A strict-correlation bound on the ground state of four electrons hopping on 6 sites of a triangular lattice

A finite lattice model has four spin-½ electrons, at most two per site. Along two unit vectors at 60°, the sites are A (4,0), B (3,1), C (1,2), D (2,2), E (0,3), F (1,3):

       A
      B
   C D
  E F

The Coulomb pair energy 60/r is rounded to w = 60, 35, 30, 23, 20, 17 at squared distances r² = 1, 3, 4, 7, 9, 13. A pair on one site has w = 90. A neutralizing background, −(2/3)Σ_j w_ij, gives the rounded site energies v = A −160, B −199, C −219, D −223, E −190, F −213. With n_i counting the particles on site i, the Hamiltonian is Ĥ = T + Σ v_i n_i + W, where W is the total repulsion and T hops with amplitude −t = −5 along the bonds AB, BD, CD, CE, CF, DF, EF. E₀ is its lowest eigenvalue.

Bounds are rounded outwards (lower ones down, upper ones up). Gaps come from the printed numbers.

The pair energies are
   A  B  C  D  E  F
A 90 60 23 30 17 20
B    90 35 60 23 30
C       90 60 60 60
D          90 35 60
E             90 60
F                90

Upper bounds. Without hopping, the best configuration (list of occupied sites) is ACDE, with repulsion 23 + 30 + 17 + 60 + 60 + 35 = 225 and site energy −792, so E₀ ≤ −567. A trial vector from diagonalizing 225 states of least |S_z| gives E₀ ≤ −586.94, with ⟨n⟩ = A 0.80, B 0.42, C 0.63, D 0.84, E 0.74, F 0.57. Gaps are relative to the 19.94 that hopping gains.

Lower bounds. For any potential u, Ĥ = (T + Σ (v_i + u_i) n_i) + (W − Σ u_i n_i). The first part describes free fermions, and is at least the sum of its lowest filled levels, which are rounded down here. The second is classical, and is at least its minimum over the 90 configurations.
1. Take u = 0. The filled levels sum to −2·230.35 − 2·217.27 = −895.24. The classical minimum is 210, at ABEF. So E₀ ≥ −685.24 (gap 493%).
2. Take u = −v, which leaves bare hopping. The filled levels sum to −2·13.28 − 2·6.06 = −38.68. The classical minimum is 225 − 792 = −567, at ACDE. So E₀ ≥ −605.68 (gap 94%).
3. Take the mean field of the trial occupations, Σ_{j≠i} w_ij ⟨n_j⟩ + 45⟨n_i⟩, rounded and shifted: u = (0, 48, 65, 60, 33, 62). The filled levels sum to −2·170.19 − 2·162.62 = −665.62. The classical minimum is 228 − 175 = 53, at ABCF. So E₀ ≥ −612.62 (gap 129%).
4. Maximize over u, which is Kohn–Sham theory with the strictly correlated functional, and round: u = (0, 46, 52, 64, 28, 49). The filled levels sum to −2·176.96 − 2·163.75 = −681.42. The classical minimum is 228 − 147 = 81, at ABCF (tied with ACDE, ADDE, ADEF and BDEF). So E₀ ≥ −600.42 (gap 68%).

Before u is rounded, mixtures of the free ground states and of the classical minima share one density, A 0.94, B 0.53, C 0.85, D 0.57, E 0.53, F 0.58 (uncertified). The determinant of the filled levels is itself a trial state, with energy at most −565.7, which is worse than not hopping at all. The gap of 13.48 has two sources: the trial vector lies 7.20 above step 4's sum of levels and 6.28 above its classical minimum. Eight of the vector's likeliest configurations are
configuration | repulsion W | Σu | W − Σu above its minimum | probability
ACDE | 23 + 30 + 17 + 60 + 60 + 35 = 225 | 144 | 0 | 0.220
ADEF | 30 + 17 + 20 + 35 + 60 + 60 = 222 | 141 | 0 | 0.167
ACDF | 23 + 30 + 20 + 60 + 60 + 60 = 253 | 165 | 7 | 0.110
ABCF | 60 + 23 + 20 + 35 + 30 + 60 = 228 | 147 | 0 | 0.072
BCDE | 35 + 60 + 23 + 60 + 60 + 35 = 273 | 190 | 2 | 0.056
ADDE | 30 + 30 + 17 + 90 + 35 + 35 = 237 | 156 | 0 | 0.054
BDEF | 60 + 23 + 30 + 35 + 60 + 60 = 268 | 187 | 0 | 0.048
ABEF | 60 + 17 + 20 + 23 + 30 + 60 = 210 | 123 | 6 | 0.035

Changing the hopping, with u optimized anew and each gap relative to that hopping's gain:
t | E₀ ≥, with u = 0 | E₀ ≥, best u | E₀ ≤ | gap
1 | −674.7 | −572.39 | −568.22 | 342%
3 | −678.8 | −586.16 | −575.98 | 113%
5 | −685.3 | −600.42 | −586.94 | 68%
10 | −708.7 | −637.67 | −620.03 | 33%
30 | −842.4 | −790.74 | −768.78 | 11%
100 | −1371.6 | −1331.11 | −1307.00 | 3.3%